Cutting the phenalenyl radical into fragments: lower bounds in the Hubbard model

The molecule is C₁₃H₉, with the SMILES [CH]1C=Cc2cccc3cccc1c23. Its 13 carbons, numbered in that order, have one π orbital each, and the 15 bonds are 1–2–…–13, 1–12, 4–13 and 8–13. The Hamiltonian is H = −t Σ hᵢⱼ + U Σ nᵢ↑nᵢ↓, where hᵢⱼ = Σσ (c†ᵢσ cⱼσ + h.c.) hops along a bond. Here t = 1 and U = 6, so energies are in units of t.

We bound E₀, the lowest energy of this finite lattice model with 13 π electrons, using interacting pieces of at most six atoms.

Bounds are rounded outwards (lower ones down, upper ones up). Gaps and percentages come from the printed numbers.

From above, the best determinant found gives −4.818 and a matrix-product state of bond dimension 200 gives E₀ ≤ −6.090, with a hopping energy of −11.3. For a lower bound, put xᵢ = nᵢ − 1 and qᵢ = xᵢ²/2. Since Σxᵢ = 0, the on-site terms equal 6Σqᵢ. If H is cut into pieces, E₀ is at least the sum of their lowest eigenvalues, each taken over all electron numbers N and spins S (Anderson's bound).

Start with the connected triples. Each term is shared equally among those of the 21 pieces that contain it. Like pieces share a row.

piece | how many | N, S | energy ≥
−(1/2)(h₁₂ + h₂₃) + (3/2)(q₁ + q₃) + 2q₂ | 3 | 3, 1/2 | −0.6813
−(1/2)h₁₂ − (1/3)h₁,₁₂ + (3/2)q₁ + 2q₂ + (6/7)q₁₂ | 6 | 3, 1/2 | −0.5727
−(1/3)(h₁,₁₂ + h₁₁,₁₂) + (3/2)(q₁ + q₁₁) + (6/7)q₁₂ | 3 | 3, 1/2 | −0.4425
−(1/3)h₁,₁₂ − (1/4)h₁₂,₁₃ + (3/2)q₁ + (6/7)q₁₂ + (2/3)q₁₃ | 6 | 3, 1/2 | −0.4070
−(1/4)(h₄,₁₃ + h₈,₁₃) + (6/7)(q₄ + q₈) + (2/3)q₁₃ | 3 | 3, 1/2 | −0.3658

So E₀ ≥ −3×0.6813 − 6×0.5727 − 3×0.4425 − 6×0.4070 − 3×0.3658 = −10.3470. The pieces' ground states disagree: ⟨h₁,₁₂⟩ is 0.87 in {1, 2, 12} but 1.19 in {1, 12, 13} (the symmetry-averaged trial state has 0.71), and ⟨q₄⟩ is 0.052 in {2, 3, 4} but 0.119 in {4, 5, 13} (the trial state has 0.080). Moving a little of a term to the piece where it contributes the higher energy raises the sum.

The next table tunes the shares, then adds a free-electron piece that spans the whole graph (its minimum is −Σ|one-electron levels|), and then lets overlapping pieces trade terms Sᵢ·Sⱼ, xᵢxⱼ and longer hops that cancel in the sum.

pieces | how many | atoms in each | equal | tuned | free piece | trades | gap/hopping energy | seconds
bonds | 15 | 2 | −16.36 | −16.29 | −13.53 | −13.53 | 66% | 0.3
stars (an atom and its neighbours) | 13 | 3–4 | −9.45 | −7.84 | −7.84 | −7.65 | 14% | 1.3
connected triples | 21 | 3 | −10.35 | −9.02 | −9.02 | −9.01 | 26% | 1.6
hexagons | 3 | 6 | −7.60 | −7.60 | −7.60 | −7.60 | 13% | 2.3
connected sets of four | 34 | 4 | −10.23 | −7.45 | −7.45 | −7.18 | 9.6% | 4.7
bonds with all their neighbours | 15 | 4–6 | −9.05 | −7.17 | −7.17 | −6.93 | 7.4% | 7.9

For the bonds with all their neighbours, the three steps remove 64%, 0% and 8% of the equal shares' gap. The connected sets of four end above the hexagons, although the latter have up to six atoms.

Here is a whole certificate on the bonds with all their neighbours, with the shares from the column “trades” rounded. One piece is left with no terms. Copies are images under the symmetries of H. A piece's slack is its mean in the symmetry-averaged trial state less its bound.

piece | copies | N, S | energy ≥ | slack
−0.25h₁₂ − 0.63h₂₃ − 0.44h₃₄ + 0.25q₁ + 2.85q₂ + 3.85q₃ + 0.08q₄ + 0.16x₁x₂ − 0.08x₁x₄ − 0.26x₂x₃ − 0.41x₂x₄ − 0.8x₃x₄ + 0.17S₁·S₂ + 0.01S₁·S₄ − 0.13S₂·S₃ − 0.09S₂·S₄ − 0.35S₃·S₄ | 6 | 4, 0 | −0.538 | 0.058
−0.12h₁₂ − 0.23h₁,₁₂ − 0.19h₁₁,₁₂ − 0.22h₁₂,₁₃ + 1.48q₁ + 0.15q₂ + 0.11q₁₁ + 2.01q₁₂ + 0.08q₁₃ + 0.1x₁x₂ + 0.02x₁x₁₁ + 0.57x₁x₁₂ − 0.01x₁x₁₃ + 0.41x₂x₁₂ + 0.09x₁₁x₁₂ − 0.14x₁₁x₁₃ − 0.09x₁₂x₁₃ − 0.04(S₁·S₂ + S₁·S₁₁) + 0.16S₁·S₁₂ + 0.01S₁·S₁₃ + 0.09S₂·S₁₂ + 0.17S₁₁·S₁₂ + 0.12S₁₁·S₁₃ + 0.13S₁₂·S₁₃ | 6 | 5, 1/2 | −0.466 | 0.054
−0.14(h₁,₁₂ + h₄,₁₃ + h₈,₁₃ + h₁₁,₁₂) − 0.28h₁₂,₁₃ + 0.31(q₁ + q₁₁) + 0.08(q₄ + q₈) + 1.66q₁₂ + 1.84q₁₃ + 0.08(x₁x₄ + x₈x₁₁) − 0.04x₁x₁₁ + 0.14(x₁x₁₂ + x₁₁x₁₂) + 0.15(x₁x₁₃ + x₁₁x₁₃) − 0.1x₄x₈ + 0.05(x₄x₁₂ + x₈x₁₂) + 0.03(x₄x₁₃ + x₈x₁₃) + 0.12x₁₂x₁₃ − 0.01(S₁·S₄ + S₄·S₁₂ + S₈·S₁₁ + S₈·S₁₂) + 0.08S₁·S₁₁ + 0.02(S₁·S₁₂ + S₄·S₈ + S₁₁·S₁₂) − 0.13(S₁·S₁₃ + S₁₁·S₁₃) − 0.08(S₄·S₁₃ + S₈·S₁₃) − 0.1S₁₂·S₁₃ | 3 | 6, 1 | −0.315 | 0.069

So E₀ ≥ −6×0.538 − 6×0.466 − 3×0.315 = −6.969. The slacks of all copies add up to 0.879, which is this certificate's gap, and 40% of that lies in the piece on {1, 2, 3, 4} and its images. The best entry in the table of all the cuts gives −6.93 ≤ E₀ ≤ −6.090.